The scattering parameter of the finite-range potential r⁴ in two dimensions, |m| = 1, bounded by its Born series

In the continuum in two dimensions, H = −∇² + g v(r) (ħ = 1, mass ½), with v(r) = r⁴ for r < 1 and v = 0 beyond. At zero energy and |m| = 1 the radial function R approaches r − a/r. How tightly do N Born terms confine a at g = 20 and g = −12.7, and what changes with |m| = 2?

Bounds are rounded outwards (lower ones down, upper ones up), as is the limit on the eigenvalues x, but coefficients in formulas go to the nearest. Percentages, except shares of μ, come from the printed numbers.

Expand R/r = Σ(−g)ⁿfₙ from the free solution f₀ = 1. Later orders are bounded and solve −fₙ₊₁″ − 3fₙ₊₁′/r = v fₙ with fₙ₊₁′(1) = −2fₙ₊₁(1). Then a = m₀g − m₁g² + m₂g³ − …, with mₙ = fₙ₊₁(1).

v f₀ = r⁴
f₁ = 1/12 − r⁶/48
m₀ = 1/16 = 0.0625
v f₁ = r⁴/12 − r¹⁰/48
f₂ = 7/1152 − r⁶/576 + r¹²/8064
m₁ = 1/224 ≈ 0.004464286
v f₂ = 7r⁴/1152 − r¹⁰/576 + r¹⁶/8064
f₃ = 127/290304 − 7r⁶/55296 + r¹²/96768 − r¹⁸/2903040
m₂ = 23/71680 ≈ 0.0003208705
m₃ = 43/1863680, m₄ = 5541/3339714560, m₅ = 309/2589982720

These are moments of a positive measure μ on the eigenvalues x of the Birman–Schwinger kernel K = √v (−∇²)⁻¹ √v, and a = ∫ g dμ/(1 + gx). Here Tr K = 1/12 ≈ 0.083333 and Tr K² = 1/192 ≈ 0.0052083, which exceeds each x², so 0 < x < 1/13.8. For g > −13.8, Jensen's inequality for dμ shows that (g/16)/(1 + g/14) is below a for repulsion and above it for attraction. For x dμ it gives a ≤ g/16 − (g²/224)/(1 + 23g/320). For (1 − 13.8x)dμ, whose mean is (m₁ − 13.8m₂)/(m₀ − 13.8m₁) = 13/320, it gives a ≥ (10g/4921)/(1 + 13g/320) + (4761g/78736)/(1 + 5g/69). With m₀m₂ − m₁² = 1/8028160, m₀m₃ − m₁m₂ = 1/104366080 and m₁m₃ − m₂² = 3/66794291200, the two-point Gauss rule sharpens the first formula to (g/16 + g²/2912)/(1 + g/13 + 3g²/8320). Decimals are shown rounded, while these formulas, the Born sums and the bounds use unrounded ones. The tables use such rules for N moments, fixing nodes at the ends of the range as needed (Radau, Lobatto), and gaps are relative to a as found by direct integration.

At g = 20 the series diverges, its radius being below m₀/m₁ ≈ 14.00:
N | Born sum | lower | upper | gap
1 | 1.250 | 0.5103 | 1.250 | 143%
2 | −0.5357 | 0.5147 | 0.5210 | 1.2%
3 | 2.031 | 0.51618 | 0.51740 | 0.24%
4 | −1.660 | 0.5171530 | 0.51729 | 0.026%
Direct integration (uncertified) gives 0.5171551, so the upper bound has 98% of the slack at N = 4. The hard sphere's a ≤ 1 beats the upper bound up to N = 1.

At g = −12.7 the sector has no bound state, since 12.7 < 13.8:
N | Born sum | lower | upper | gap
1 | −0.7937 | −9.96 | −0.79 | 101%
2 | −1.514 | −9.83 | −8.54 | 14%
3 | −2.171 | −9.69 | −9.052 | 7.0%
4 | −2.771 | −9.33 | −9.08927 | 2.6%
5 | −3.319 | −9.0922 | −9.0895117 | 0.030%
6 | −3.820 | −9.089570 | −9.089516456 | 0.00059%
Direct integration (uncertified) gives −9.089516476, so the four-term sum misses by 70% and the Gauss rule by 0.0027%.

With |m| = 2, R approaches r² − a/r², R/r² = Σ(−g)ⁿfₙ, f₀ = 1 and −fₙ₊₁″ − 5fₙ₊₁′/r = v fₙ with fₙ₊₁′(1) = −4fₙ₊₁(1):
v f₀ = r⁴
f₁ = 1/24 − r⁶/60
m₀ = 1/40 = 0.025
v f₁ = r⁴/24 − r¹⁰/60
f₂ = 1/720 − r⁶/1440 + r¹²/11520
m₁ = 1/1280 = 0.00078125
v f₂ = r⁴/720 − r¹⁰/1440 + r¹⁶/11520
f₃ = 37/829440 − r⁶/43200 + r¹²/276480 − r¹⁸/4561920
m₂ = 7/281600 ≈ 0.00002485795
m₃ = 1/1261568
Now Tr K = 1/24 ≈ 0.041667, so 0 < x < 1/24. For g > −24, (11g/512)/(1 + 13g/440) + (9g/2560)/(1 + g/24) ≤ a ≤ g/40 − (g²/1280)/(1 + 7g/220). At g = 20 that is 0.30844 ≤ a ≤ 0.309028, around the integrated 0.30893261, a gap of 0.19% instead of 0.24%. The Gauss rule (g/40 + g²/8960)/(1 + g/28 + 3g²/24640) gives a ≥ 0.30893186. Numerically, the largest x is 1/31.35 instead of 1/13.91, and its share of μ 98% instead of 99%.